A particle in a polyomino of 15 squares

· A · · B
C D E F G
H I J K L
M N O · ·

A to O are unit squares. Bound the lowest eigenvalue λ of the continuum −∇² in the lettered region, with ψ = 0 on its walls. Is the five-point finite-difference eigenvalue a bound here?

Bounds are rounded outwards (lower ones down, upper ones up). Gaps and percentages come from the printed bounds.

Enlarging the region lowers λ, so the enclosing 5×4 box gives λ ≥ π²(1/25 + 1/16) ≥ 1.011. Rounding it into a disc of the same area 15 also lowers it (Faber–Krahn), so λ ≥ 2.4048²π/15 ≥ 1.211. Along a wall-to-wall chord of length ℓ, the kinetic energy is at least π²/ℓ² per unit probability. Summed over the axis-parallel chords through a point, 1/ℓ² is 1/25 + 1/16 = 41/400 in D and I; 1/25 + 1/9 = 34/225 in C, E, G, H, J and L; 1/16 + 1/9 = 25/144 in N; 1/9 + 1/9 = 2/9 in M and O; 1/25 + 1/4 = 29/100 in F and K; 1/16 + 1 = 17/16 in A; and no less in B. So λ ≥ 41π²/400 ≥ 1.011.

The inscribed 3×3 rectangle CDEHIJMNO gives λ ≤ 2π²/9 ≤ 2.194. A better trial state mixes the normalized ground states of two rectangles, each extended by zero: u₁ on CDEHIJMNO (3×3, level 2.194) and u₂ on CDEFGHIJKL (5×2, level 2.863). Where they overlap, (∫uᵢuⱼ, ∫∇uᵢ·∇uⱼ) is (0.593, 0.886) for u₁u₂. These are rounded to the safe side, and ψ = 5u₁ + 2u₂ has ∫ψ² ≥ 40.86 and ∫|∇ψ|² ≤ 84.022, so λ ≤ 2.057.

Hersch's method gives each shared edge its own number p, and adds p∫ψ² over that edge to the energy on one side and −p∫ψ² on the other, which changes nothing in total. Each square then separates into intervals with these Robin coefficients at their ends (∞ at walls), and λ is at least the lowest square's level. The table gives each interval's two coefficients and its ground state, with rounded constants and coordinates measured within the square, and adds up the exact levels, each rounded down.

square | x ends: ground state | y ends: ground state | level ≥
A | (∞, ∞): sin(πx) | (−2.86, ∞): sinh(2.84(1−y)) | 9.869 − 8.069 = 1.800
B | (∞, ∞): sin(πx) | (−2.86, ∞): sinh(2.84(1−y)) | 9.869 − 8.069 = 1.800
C | (∞, −0.95): sin(0.385x) | (−0.39, ∞): sin(1.27(1−y)) | 0.148 + 1.622 = 1.770
D | (0.95, 0.34): cos(1.05x − 0.74) | (−0.43, 2.86): sin(0.806(1−y) + 0.27) | 1.100 + 0.649 = 1.749
E | (−0.34, 0.58): sin(0.199(1−x) + 0.33) | (−0.35, ∞): sin(1.31(1−y)) | 0.039 + 1.715 = 1.754
F | (−0.58, 0.93): sinh(0.412(1−x) + 0.48) | (−0.26, ∞): sin(1.39(1−y)) | −0.170 + 1.918 = 1.748
G | (−0.93, ∞): sin(0.455(1−x)) | (0.11, 2.86): sin(1.25(1−y) + 0.41) | 0.207 + 1.556 = 1.763
H | (∞, −0.71): sin(0.906x) | (0.65, 0.39): cos(0.971y − 0.59) | 0.821 + 0.943 = 1.764
I | (0.71, 0.17): cos(0.874x − 0.68) | (0.66, 0.43): cos(0.994y − 0.59) | 0.764 + 0.988 = 1.752
J | (−0.17, 1.1): cos(0.750x + 0.22) | (1.09, 0.35): cos(1.09y − 0.78) | 0.561 + 1.195 = 1.756
K | (−1.1, 1.15): sinh(1.09(1−x) + 1.8) | (∞, 0.26): sin(1.72y) | −1.197 + 2.961 = 1.764
L | (−1.15, ∞): sinh(0.681(1−x)) | (∞, −0.11): sin(1.50y) | −0.464 + 2.242 = 1.778
M | (∞, −0.72): sin(0.891x) | (∞, −0.65): sin(0.990y) | 0.794 + 0.979 = 1.773
N | (0.72, 0.21): cos(0.902x − 0.67) | (∞, −0.66): sin(0.976y) | 0.814 + 0.953 = 1.767
O | (−0.21, ∞): sin(1.42(1−x)) | (∞, −1.09): sinh(0.524y) | 2.028 − 0.275 = 1.753

Hence λ ≥ 1.748, set by F. Subdividing tightens this. Each row below uses the optimal p on its grid for the lower bound, and Rayleigh–Ritz with piecewise biquadratic functions for the upper one. Graded parts grow as 1:3:5:… from both ends.

parts per side | numbers p | functions | lower | upper | gap/upper | time
1 | 20 | 41 | 1.757 | 1.856 | 5.3% | 9 ms
2 equal | 100 | 201 | 1.787 | 1.844 | 3.1% | 30 ms
4 equal | 440 | 881 | 1.812 | 1.839 | 1.5% | 0.1 s
8 equal | 1840 | 3681 | 1.825 | 1.838 | 0.71% | 0.2 s
8 graded | 1840 | 3681 | 1.8301 | 1.8361 | 0.33% | 0.2 s
16 graded | 7520 | 15041 | 1.8341 | 1.8359 | 0.098% | 1.0 s

The certificate's 1.748 closes 86% of the gap between Faber–Krahn's 1.211 and the upper bound 1.8359.

On a box, the five-point Laplacian always underestimates λ. On this region it gives, in floating point:

spacing | inner points | eigenvalue | verdict
1/2 | 41 | 1.8689 | too high
1/3 | 106 | 1.8633 | too high
1/4 | 201 | 1.8575 | too high
1/6 | 481 | 1.8502 | too high
1/8 | 881 | 1.8463 | too high
1/12 | 2041 | 1.8423 | too high
1/16 | 3681 | 1.8404 | too high
1/24 | 8401 | 1.8386 | too high

So it is not a lower bound here.